Order of two Bloch levels at Γ in a face-centred cubic lattice with space group F432

A particle in the infinite continuum has H = −∇² + V, with

V = −3 C₁ − 1.5 C₂ − 0.4 C₃
C₁ = cos x cos y cos z
C₂ = cos 2x cos 2y cos 2z
C₃ = sin 5x sin 3y sin z − sin 5x sin y sin 3z + cyclic

Lengths are in units of a/2π and energies of (2πħ/a)²/2m, for a cube of side a. Reciprocal vectors G = (h, j, l) have integer entries that are all even or all odd, and |G|² = h² + j² + l².

At Bloch vector k = (0, 0, 0), sector A is even under (x, y, z) → (−y, −z, x), and odd under (−x, −z, −y). Sector B is even under (−x, −z, −y) and (−z, x, −y). Bound their lowest levels, E_A and E_B, and Δ = E_B − E_A. “+ cyclic” adds the two images, under x → y → z → x, of all the terms before it in its sum.

Bounds are rounded outwards (lower ones down, upper ones up). Percentages, and bounds on Δ for this V, come from the printed numbers.

Term by term V ≥ −(3×1 + 1.5×1 + 0.4×6) = −6.9, and subdividing the cell proves V ≥ v = −4.51.

Sector A has symmetrized waves of kinetic energy 3, 11, 12, …, of which 14 are needed.

function | kinetic energy t | mean square
f₁ = sin x sin y sin z | 3 | 1/8
f₂ = sin 3x sin y sin z + cyclic | 11 | 3/8
f₃ = sin 2x sin 2y sin 2z | 12 | 1/8
f₄ = sin 3x sin 3y sin z + cyclic | 19 | 3/8
f₅ = cos 4x cos 2y − cos 4x cos 2z + cyclic | 20 | 3/2
f₆ = sin 3x sin 3y sin 3z | 27 | 1/8
f₇ = cos 5x cos 3y cos z − cos 5x cos y cos 3z + cyclic | 35 | 3/4
f₈ = cos 6x cos 2y − cos 6x cos 2z + cyclic | 40 | 3/2
f₉ = sin 4x sin 4y sin 4z | 48 | 1/8
f₁₀ = cos 6x cos 4y − cos 6x cos 4z + cyclic | 52 | 3/2
f₁₁ = cos 6x cos 4y cos 2z − cos 6x cos 2y cos 4z + cyclic | 56 | 3/4
f₁₂ = cos 7x cos 3y cos z − cos 7x cos y cos 3z + cyclic | 59 | 3/4
f₁₃ = cos 7x cos 5y cos z − cos 7x cos y cos 5z + cyclic | 75 | 3/4
f₁₄ = cos 7x cos 5y cos 3z − cos 7x cos 3y cos 5z + cyclic | 83 | 3/4

C₁f₁ = (1/8) f₃
C₂f₁ = −(1/8) f₁ + (1/8) f₂ − (1/8) f₄ + (1/8) f₆
C₃f₁ = (1/8) f₅ − (1/8) f₈ + (1/8) f₁₀ − (1/8) f₁₁
Vf₁ = 0.1875 f₁ − 0.1875 f₂ − 0.375 f₃ + 0.1875 f₄ − 0.05 f₅ − 0.1875 f₆ + 0.05 f₈ − 0.05 f₁₀ + 0.05 f₁₁
C₁f₃ = (1/8) f₁ + (1/8) f₂ + (1/8) f₄ + (1/8) f₆
C₂f₃ = (1/8) f₉
C₃f₃ = (1/8) f₇ − (1/8) f₁₂ + (1/8) f₁₃ − (1/8) f₁₄
Vf₃ = −0.375 f₁ − 0.375 f₂ − 0.375 f₄ − 0.375 f₆ − 0.05 f₇ − 0.1875 f₉ + 0.05 f₁₂ − 0.05 f₁₃ + 0.05 f₁₄

So f₁ has energy θ = 3 + 0.1875 = 3.1875, and squared couplings (after normalization) w₂ = 0.1875²×3 = 27/256, w₃ = 0.375² = 0.140625, w₄ = 0.1875²×3 = 27/256, w₅ = 0.05²×12 = 0.03, w₆ = 0.1875² = 9/256, w₈ = 0.05²×12 = 0.03, w₁₀ = 0.05²×12 = 0.03 and w₁₁ = 0.05²×6 = 0.015. Orthogonal to f₁ and f₃, H ≥ t + v ≥ 11 − 4.51 = 6.49. So E = 3.1202 is a lower bound if the Schur complement of H − E on f₁ and f₃ is nonnegative. Each other function lowers that by at most the product of its couplings over t + v − E, which leaves 1/8 × [[a, b], [b, c]], with
a = 0.0673 − (27/256)/3.3698 − (27/256)/11.3698 − 0.03/12.3698 − (9/256)/19.3698 − 0.03/32.3698 − 0.03/44.3698 − 0.015/48.3698 ≥ 0.02057
c = 8.8798 − 0.421875/3.3698 − 0.421875/11.3698 − 0.140625/19.3698 − 0.015/27.3698 − (9/256)/40.3698 − 0.015/51.3698 − 0.015/67.3698 − 0.015/75.3698 ≥ 8.7081
|b| = |−0.375 − 0.2109375/3.3698 + 0.2109375/11.3698 − 0.0703125/19.3698| ≤ 0.42268
As a > 0 and ac ≥ b², E_A ≥ 3.1202. From above, f₁ + u f₃ has energy (3.1875 − 0.75 u + 12 u²)/(1 + u²), and u = 0.042 gives E_A ≤ 3.1716.

Sector B starts at t = 0, 3, 4, …, of which ten are needed.

function | t | mean square
g₁ = 1 | 0 | 1
g₂ = cos x cos y cos z | 3 | 1/8
g₃ = cos 2x + cos 2y + cos 2z | 4 | 3/2
g₄ = cos(2x + 2y) + cos(2x − 2y) + cyclic | 8 | 3
g₅ = cos 3x cos y cos z + cyclic | 11 | 3/8
g₆ = cos 2x cos 2y cos 2z | 12 | 1/8
g₇ = cos 3x cos 3y cos z + cyclic | 19 | 3/8
g₈ = cos 3x cos 3y cos 3z | 27 | 1/8
g₉ = sin 5x sin 3y sin z − sin 5x sin y sin 3z + cyclic | 35 | 3/4
g₁₀ = sin 6x sin 4y sin 2z − sin 6x sin 2y sin 4z + cyclic | 56 | 3/4

C₁g₁ = g₂
C₂g₁ = g₆
C₃g₁ = g₉
Vg₁ = −3 g₂ − 1.5 g₆ − 0.4 g₉
C₁g₂ = (1/8) g₁ + (1/8) g₃ + (1/16) g₄ + (1/8) g₆
C₂g₂ = (1/8) g₂ + (1/8) g₅ + (1/8) g₇ + (1/8) g₈
C₃g₂ = (1/8) g₁₀
Vg₂ = −0.375 g₁ − 0.1875 g₂ − 0.375 g₃ − 0.1875 g₄ − 0.1875 g₅ − 0.375 g₆ − 0.1875 g₇ − 0.1875 g₈ − 0.05 g₁₀

Here θ = 0, and w₂ = 3²/8 = 1.125, w₆ = 1.5²/8 = 0.28125 and w₉ = 0.4²×(3/4) = 0.12. Keeping g₁ and g₂, with E = −1.15 below 4 − 4.51:
a = 1.15 − 0.28125/8.64 − 0.12/31.64 ≥ 1.113
c = 0.4953125 − 0.2109375/0.64 − (27/256)/4.64 − (27/2048)/7.64 − (9/512)/8.64 − (27/2048)/15.64 − (9/2048)/23.64 − 0.001875/52.64 ≥ 0.138
|b| = |−0.375 − 0.0703125/8.64| ≤ 0.384
As a > 0 and ac ≥ b², E_B ≥ −1.15. From above, g₁ + u g₂ has energy (−0.75 u + 0.3515625 u²)/(1 + 0.125 u²), and u = 0.95 gives E_B ≤ −0.35.

So far −4.3216 ≤ Δ ≤ −3.4702, which already puts B lower. Now let P project on a sector's n functions of least kinetic energy, listed above or not. Ritz's upper bound ignores the rest. Schur's lower bound keeps the couplings to them, but lowers V to −4.51 among them. Aronszajn's lowers W = V + 4.51 ≥ 0 to WP(PWP)⁻¹PW, and also bounds the second level, which Temple's inequality needs.

sector | n | Ritz (upper) | Schur | Aronszajn | Temple | (upper − best lower)/splitting | time
A | 1 | 3.188 | 3.108 | 3.110 | 3.040 | 2.2% | 5 ms
A | 3 | 3.157 | 3.142 | 3.142 | 3.125 | 0.42% | 9 ms
A | 8 | 3.1475 | 3.1453 | 3.1453 | 3.1369 | 0.061% | 14 ms
A | 18 | 3.14590 | 3.14557 | 3.14557 | 3.14391 | 0.0092% | 7 ms
A | 40 | 3.14559951 | 3.14559919 | 3.14559919 | 3.14559560 | 8.9×10⁻⁶% | 11 ms
B | 1 | 0.00 | −2.07 | −1.87 | no bound | 52% | 5 ms
B | 3 | −0.397 | −0.498 | −0.489 | −0.712 | 2.6% | 4 ms
B | 7 | −0.4547 | −0.4607 | −0.4606 | −0.5104 | 0.16% | 5 ms
B | 17 | −0.459689 | −0.459733 | −0.459733 | −0.460575 | 0.0012% | 6 ms

Hence −3.60533251 ≤ Δ ≤ −3.60528819, and B is lower. Among all the levels at this k (uncertified), E_A is band 9 and E_B is band 1.

First-order perturbation theory gives Δ = −3.1875. Second order gives 3.1875 − (27/256)/8 − 0.140625/9 − (27/256)/16 − 0.03/17 − (9/256)/24 − 0.03/37 − 0.03/49 − 0.015/53 ≈ 3.14716 for A, which is provably too high, by about 0.043% of |Δ|. For B it gives 0 − 1.125/3 − 0.28125/12 − 0.12/35 ≈ −0.40187, which is provably too high, by about 1.6% of |Δ|.

With λV in place of V, the two unrounded second-order sums predict Δ ≈ −3 − 0.1875 λ − 0.3615 λ².

λ | predicted | certified Δ
−1 | −3.17 | [−3.16, −3.15]
0.25 | −3.07 | [−3.08, −3.07]
0.5 | −3.18 | [−3.19, −3.18]
1 | −3.55 | [−3.61, −3.60]
2 | −4.82 | [−5.23, −5.22]
4 | −9.53 | [−10.2, −10.1]